Is Seidl's plan optimal for three electrons with a softened Coulomb repulsion?

On a continuous line, the unit cells from x = 0 to 8 have constant densities ρ = A 0.95, B 0.7, C 0.4, D 0.3, E 0.2, F 0.15, G 0.15, H 0.15. Pairs at distance d repel with w = 1/√(d² + 6.25). V is the least mean repulsion of any plan, a joint distribution of the 3 positions with density ρ.

Bounds on V are rounded outwards (lower ones down, upper ones up), and percentages come from the printed numbers. Numbers after “at least” are rounded down, and those after “within” up, as is the constant κ.

With ∫xρ = 7.4 and ∫x²ρ = 31.600, the mean d² of a pair is at most (31.600 − 54.76/3) ≈ 13.35, which would need a fixed centre of mass. As w is falling and convex in d², V ≥ 0.677.

The running totals of ρ are 0.95, 1.65, 2.05, 2.35, 2.55, 2.7, 2.85, 3. Seidl's plan puts particles where they reach t, t + 1 and t + 2, for t uniform in (0, 1), moving linearly through
t | positions | repulsion, at the unrounded positions
0 | 0, 1.07, 2.88 | 0.955
0.05 | 0.05, 1.14, 3 | 0.946
0.35 | 0.37, 1.57, 4 | 0.874
0.55 | 0.58, 1.86, 5 | 0.802
0.65 | 0.68, 2, 5.67 | 0.759
0.7 | 0.74, 2.13, 6 | 0.738
0.85 | 0.89, 2.5, 7 | 0.682
0.95 | 1, 2.75, 7.67 | 0.649
1 | 1.07, 2.88, 8 | 0.636
Integrating over t gives V ≤ 0.8083607. The plan would be optimal if w were convex in d, but w is concave below d ≈ 1.77. The tangent at d = 3.19 stays under w down to 0, and using it on that stretch makes w convex and gives V ≥ 0.7883879. The two differ because neighbours come within 1.08.

A plan on cell centres becomes a continuous one, with the same distances, when all particles slide together across their cells. This one gives V ≤ 0.8141:
probability | cells | d | repulsion, rounded
0.3 | ABD | 1, 3, 2 | 0.3714 + 0.2561 + 0.3123 = 0.9398
0.2 | ABE | 1, 4, 3 | 0.3714 + 0.2120 + 0.2561 = 0.8395
0.1 | ABF | 1, 5, 4 | 0.3714 + 0.1789 + 0.2120 = 0.7623
0.05 | ACC | 2, 2, 0 | 0.3123 + 0.3123 + 0.4000 = 1.0246
0.15 | ACG | 2, 6, 4 | 0.3123 + 0.1538 + 0.2120 = 0.6781
0.15 | ACH | 2, 7, 5 | 0.3123 + 0.1345 + 0.1789 = 0.6257
0.05 | BBF | 0, 4, 4 | 0.4000 + 0.2120 + 0.2120 = 0.8240

For a lower bound, take any plan and round each coordinate up or down at random, independently and without bias, to a mesh of spacing h. That adds a variance of h²/6 on average, so if w″ ≤ κ the repulsion rises by at most κh²/6 for each pair, or κh²/2 in all. Here w″ peaks at d² = 9.375, and κ = 0.013 suffices. Whatever the plan, each cell's weight goes equally to its ends, giving node occupations m. So for any potential u on the nodes, the rounded plan costs at least the mesh bound, Σmu + min(repulsion − Σu), minimized over all their configurations. For h = 1, with an optimal u rounded:
x = 0, 1, 2, 3, 4, 5, 6, 7, 8: m = 0.475, 0.825, 0.55, 0.35, 0.25, 0.175, 0.15, 0.15, 0.075; u = 0.3067, 0.3907, 0.3981, 0.3705, 0.2661, 0.178, 0.1088, 0.0507, 0
Rounded down, Σmu is 0.93824 and the minimum is −0.13556, with particles at 0, 3 and 3.

Finer meshes, with upper bounds from sliding plans across cells of side h (the best of which stands for V in gap/V), give
h | nodes | mesh bound | κh²/2, rounded up | V ≥ | V ≤ | gap/V | time
1 | 9 | 0.8026 | 0.0065 | 0.7961 | 0.8141 | 2.2% | <0.01 s
1/2 | 17 | 0.8058 | 0.0017 | 0.8041 | 0.8094 | 0.66% | <0.01 s
1/4 | 33 | 0.80659 | 0.00041 | 0.80618 | 0.80779 | 0.20% | 0.01 s
1/8 | 65 | 0.80703 | 0.00011 | 0.80692 | 0.80731 | 0.048% | 0.04 s
1/16 | 129 | 0.807132 | 0.000026 | 0.807106 | 0.807195 | 0.011% | 0.2 s
1/32 | 257 | 0.8071541 | 0.0000064 | 0.8071477 | 0.8071692 | 0.0027% | 1 s

In the finest mesh plan, particles can coincide, and the centre of mass has variance 0.50, against 0.60 in Seidl's. A particle's mean distance to its nearest neighbour, by its cell, is (uncertified)
cell | A | B | C | D | E | F | G | H
Seidl's plan | 1.30 | 1.24 | 1.60 | 2.14 | 2.79 | 3.53 | 4.19 | 4.81
mesh plan | 1.39 | 0.97 | 1.57 | 1.97 | 3.21 | 3.55 | 4.22 | 4.84

The best of these bounds are 0.8071477 ≤ V ≤ 0.8071692, so Seidl's plan is too high by at least 0.14%. Changing the range in w = 1/√(d² + s), and taking the better of the mesh h = 1/16 and the bounds from Seidl's plan:
s | V ≥ | V ≤ | Seidl's plan | which is
1 | 1.16320 | 1.16355 | 1.16355 | within 0.031%, but not proved optimal
2.25 | 1.0253204 | 1.0255709 | 1.0255906 | too high by at least 0.0019%
16 | 0.59849 | 0.59853 | 0.60206 | too high by at least 0.58%
56.25 | 0.36564 | 0.36566 | 0.36774 | too high by at least 0.56%